Local-energy lower bounds in the ³Pᵉ sector of charges −1, −1, +3/2 with masses 1, 1, 3

Particles 1, 2 and 3 have charges −1, −1, +3/2 and masses 1, 1, 3, and move in continuous space. The first two are identical, with spin ½. With ħ = 1,
H = p₁²/2 + p₂²/2 + p₃²/6 − 1.5/r₁ − 1.5/r₂ + 1/r₁₂,
where r₁ and r₂ are measured from particle 3 and p₃ = −p₁ − p₂.
The ³Pᵉ sector has L = 1, even parity and antisymmetry in the positions of 1 and 2. It has no s orbitals, so its continuum starts at E∞ = −0.2109375, the 2p energy of the pair (1, 3), whose reduced mass is 0.75. Bound the bottom E₁ of its spectrum from below without knowing any higher level, with gaps relative to the binding energy B = E∞ − E₁.

Bounds and the final range are rounded outwards (lower ends down, upper ends up). Gaps come from the printed numbers.

Barta's inequality. Every function of the sector with L_z = 1 is A times a function of r₁, r₂, r₁₂, with wⱼ = xⱼ + iyⱼ and A = w₁z₂ − z₁w₂. Take φ = N exp(−S) with N = A, which needn't be normalizable. Writing ψ = φf gives ⟨H⟩ = ∫ |φ|² Σᵢ|∇ᵢf|²/(2mᵢ) + ⟨Hφ/φ⟩, so E₁ is at least the infimum of the local energy Hφ/φ = V + Σᵢ(ΔᵢS − |∇ᵢS|² + 2∇ᵢS·∇ᵢN/N)/(2mᵢ), as the kinetic energy annihilates N. The poles of the potential V cancel if S's slope in each distance is exactly that pair's reduced mass times its attraction, divided by 1 plus the order of N's zero where that pair meets, here 0.75 × 1.5/2 and −0.5 × 1/2. That gives S₀ ≈ 0.5625r₁ + 0.5625r₂ − 0.25r₁₂ and, with θᵢ the angle at particle i,
Hφ/φ ≈ −0.4844 + 0.1406 cos θ₁ + 0.1406 cos θ₂ − 0.1055 cos θ₃.
This is least on a straight line, since a stationary triangle would need all three cosines' coefficients to share a strict sign. With particle 1, 2 or 3 in the middle it is −0.5899, −0.5899 or −0.0977, so E₁ ≥ −0.59. Dropping the repulsion and p₃² gives −0.5625, which is better. From above, 154 Hylleraas terms give E₁ ≤ −0.263532, which sets the scale B ≈ 0.05259.

Cubic corrections. Take S = S₀ + P/(ℓ² + r₁² + r₂²) with ℓ = 8, where the cubic P leaves those slopes unchanged wherever two particles meet. Hφ/φ is concave in P, so the best P solves a convex problem. Its terms were dropped one at a time, always the one least missed on a sample of triangles. The table admits them in the reverse order, and gives the best bound so far:
term added | E₁ ≥ | gap/B
r₁₂² | −0.59 | 6.2
(r₁ + r₂)(r₁r₂ − r₁₂²) | −0.476 | 4.0
(r₁³ + r₂³) | −0.391 | 2.4
r₁₂³ | −0.389 | 2.4
[r₁r₂(r₁ + r₂ − r₁₂) + r₁₂(r₁² + r₂²)/2] | −0.338 | 1.4
(r₁² + r₂²) | −0.3212 | 1.1
With all the terms, ℓ = 1 gives −0.3491, ℓ = 4 gives −0.3286, ℓ = 20 gives −0.369 and ℓ = 40 gives −0.445.

Certificates. Clearing denominators turns Hφ/φ − E into a polynomial of degree 11, and its Bernstein coefficients are checked to be nonnegative on boxes of size and shape that cover all triangles, however large. With P's coefficients rounded, which can cost a little,
P = 1.6r₁₂² − 0.13(r₁ + r₂)(r₁r₂ − r₁₂²) proves E₁ ≥ −0.478;
P = 1.7r₁₂² − 0.18(r₁³ + r₂³) − 0.059(r₁ + r₂)(r₁r₂ − r₁₂²) proves E₁ ≥ −0.392;
P = 1.23(r₁² + r₂²) + 1.14r₁₂² − 0.369(r₁³ + r₂³) − 0.16r₁₂³ − 0.263(r₁ + r₂)(r₁r₂ − r₁₂²) + 0.292[r₁r₂(r₁ + r₂ − r₁₂) + r₁₂(r₁² + r₂²)/2] proves E₁ ≥ −0.3214. On a few triangles, the local energy of S₀ compares as follows with that for the last P, whose three parts use the unrounded slopes:
r₁, r₂, r₁₂ | Hφ/φ for S₀ | S's three slopes | V | terms linear in S | quadratic term | Hφ/φ
3, 6, 3 | −0.590 | 0.555, 0.389, −0.0845 | −0.4167 | 0.5483 | −0.3989 | −0.2673
3, 6, 9 | −0.098 | 0.606, 0.461, −0.0155 | −0.6389 | 0.6973 | −0.2767 | −0.2183
3, 15, 12 | −0.590 | 0.579, 0.170, 0.0617 | −0.517 | 0.560 | −0.254 | −0.211
3, 15, 18 | −0.098 | 0.631, 0.221, 0.00828 | −0.544 | 0.600 | −0.259 | −0.203
9, 12, 15 | −0.288 | 0.435, 0.274, 0.0725 | −0.225 | 0.167 | −0.216 | −0.274
12, 15, 3 | −0.590 | 0.457, 0.312, −0.143 | 0.108 | −0.023 | −0.292 | −0.207

What holds the cubic bound down at ℓ = 8. The dual optimum (uncertified) is a distribution over the triangles where Hφ/φ is least, here with r₁ ≤ r₂. Each row merges nearby triangles and shows the heaviest:
weight | r₁, r₂, r₁₂
64% | 6.07, 6.16, 9.85
20% | 2.50, 2.50, ≈ 0 (flat)
14% | infinitely large, as ≈ 0 : 1.00 : 1.00 (flat)
2% | ≈ 0, 5.22, 5.22 (flat)
< 1% | all others

Higher degrees. Take S = S₀ + P/(ℓ² + r₁² + r₂²)ⁿ, with P of degree 2n + 1 and ℓ from a coarse scan:
n | coefficients | ℓ | E₁ ≥ | gap/B | seconds
1 | 6 | 8 | −0.3212 | 1.1 | 0.6
2 | 23 | 5 | −0.27224 | 0.17 | 3
3 | 55 | 5 | −0.26492 | 0.026 | 10
4 | 106 | 8 | −0.263722 | 0.0036 | 70
So −0.263722 ≤ E₁ ≤ −0.263532. The binding energy lies between 0.052594 and 0.052785.